Three strictly correlated electrons in a nanocrystal of 11 cubes

In continuous space, the density ρ is constant on unit cubes, listed with their lowest corners: A (0,0,0) 0.1, B (1,0,0) 0.4, C (1,1,0) 0.4, D (1,0,1) 0.3, E (2,0,1) 0.3, F (0,1,1) 0.1, G (2,1,1) 0.2, H (1,0,2) 0.1, J (0,1,2) 0.4, K (1,1,2) 0.3, L (2,1,2) 0.4. Pairs at distance d repel with w = 1/d. V is the least mean repulsion of any plan, a joint distribution of the 3 positions with density ρ.

Bounds on V are rounded outwards (lower ones down, upper ones up). Gaps come from the printed numbers.

With ∫rρ = (4.8, 3.3, 4.8) and ∫r²ρ = 24.00, the mean d² of a pair is at most (24.00 − 56.97/3) = 5.01, which would need a fixed centre of mass. As w is falling and convex in d², V ≥ 1.340.

A plan on cell centres becomes a continuous one, with the same distances, when all particles slide together across their cells. This one gives V ≤ 1.562:
probability | cells | d² | repulsion, rounded
0.1 | AEK | 5, 6, 3 | 0.447 + 0.408 + 0.577 = 1.432
0.1 | BFL | 3, 6, 5 | 0.577 + 0.408 + 0.447 = 1.432
0.1 | BGH | 3, 4, 3 | 0.577 + 0.500 + 0.577 = 1.654
0.2 | BJL | 6, 6, 4 | 0.408 + 0.408 + 0.500 = 1.316
0.1 | CDK | 2, 4, 2 | 0.707 + 0.500 + 0.707 = 1.914
0.1 | CDL | 2, 5, 3 | 0.707 + 0.447 + 0.577 = 1.731
0.1 | CEJ | 3, 5, 6 | 0.577 + 0.447 + 0.408 = 1.432
0.1 | CEK | 3, 4, 3 | 0.577 + 0.500 + 0.577 = 1.654
0.1 | DGJ | 2, 3, 5 | 0.707 + 0.577 + 0.447 = 1.731

For a lower bound, take any plan and round each coordinate up or down at random, independently and without bias, to a mesh of spacing h. That adds a variance of h²/6 on average, so if w″ ≤ κ the repulsion rises by at most κh²/6 for each pair and axis, or 3κh²/2 in all. Lowering 1/d to (3c² − d²)/(2c³) for d < c makes κ = 2/c³. Whatever the plan, each cell's weight goes equally to its corners, giving node occupations m. So for any potential u on the nodes, the rounded plan costs at least the mesh bound, Σmu + min(repulsion − Σu), minimized over all their configurations. For h = 1 and c = 2.5, with an optimal u rounded:
y = 0, z = 0, x = 0, 1, 2: m = 0.0125, 0.0625, 0.05; u = 0, 0.119, 0.123
y = 1, z = 0, x = 0, 1, 2: m = 0.0125, 0.1125, 0.1; u = 0.04, 0.208, 0.22
y = 2, z = 0, x = 1, 2: m = 0.05, 0.05; u = 0.149, 0.155
y = 0, z = 1, x = 0, 1, 2, 3: m = 0.0125, 0.1, 0.125, 0.0375; u = 0.119, 0.28, 0.292, 0.146
y = 1, z = 1, x = 0, 1, 2, 3: m = 0.025, 0.1625, 0.2, 0.0625; u = 0.208, 0.385, 0.397, 0.244
y = 2, z = 1, x = 0, 1, 2, 3: m = 0.0125, 0.0625, 0.075, 0.025; u = 0.148, 0.321, 0.333, 0.178
y = 0, z = 2, x = 1, 2, 3: m = 0.05, 0.0875, 0.0375; u = 0.292, 0.32, 0.164
y = 1, z = 2, x = 0, 1, 2, 3: m = 0.0625, 0.15, 0.2, 0.1125; u = 0.229, 0.415, 0.43, 0.259
y = 2, z = 2, x = 0, 1, 2, 3: m = 0.0625, 0.1, 0.1125, 0.075; u = 0.171, 0.341, 0.353, 0.204
y = 0, z = 3, x = 1, 2: m = 0.0125, 0.0125; u = 0.155, 0.164
y = 1, z = 3, x = 0, 1, 2, 3: m = 0.05, 0.1, 0.1, 0.05; u = 0.107, 0.253, 0.268, 0.13
y = 2, z = 3, x = 0, 1, 2, 3: m = 0.05, 0.0875, 0.0875, 0.05; u = 0.066, 0.196, 0.214, 0.09
Rounded down, Σmu is 0.8117 and the minimum is 0.406, with particles at (3, 1, 1), (1, 1, 2) and (1, 1, 2).

Finer meshes, with upper bounds from sliding plans across cells of side h (the best of which stands for V in gap/V), give
h | nodes | c | mesh bound | 3κh²/2, rounded up | V ≥ | V ≤ | gap/V | time
1 | 41 | 2.5 | 1.217 | 0.192 | 1.025 | 1.562 | 38% | 0.03 s
1/2 | 191 | 2.1 | 1.345 | 0.081 | 1.264 | 1.444 | 13% | 0.6 s
1/3 | 517 | 2 | 1.372 | 0.042 | 1.330 | 1.423 | 6.5% | 11 s
None of these lower bounds beats the first one, from the moments.

Averages over the finest plan (uncertified):
one electron in | the others' centre | nearest neighbour
A, around (0.5, 0.5, 0.5) | (2.0, 1.2, 1.9) | 2.1
B, around (1.5, 0.5, 0.5) | (1.6, 1.3, 2.1) | 2.0
C, around (1.5, 1.5, 0.5) | (1.7, 1.0, 2.1) | 1.9
D, around (1.5, 0.5, 1.5) | (1.8, 1.6, 1.7) | 1.8
E, around (2.5, 0.5, 1.5) | (1.1, 1.3, 1.6) | 1.9
F, around (0.5, 1.5, 1.5) | (2.1, 0.9, 1.7) | 1.9
G, around (2.5, 1.5, 1.5) | (1.1, 0.8, 1.6) | 1.9
H, around (1.5, 0.5, 2.5) | (1.6, 1.3, 1.1) | 1.9
J, around (0.5, 1.5, 2.5) | (2.0, 0.9, 1.3) | 2.1
K, around (1.5, 1.5, 2.5) | (1.7, 0.8, 1.0) | 1.9
L, around (2.5, 1.5, 2.5) | (1.2, 1.0, 1.2) | 2.0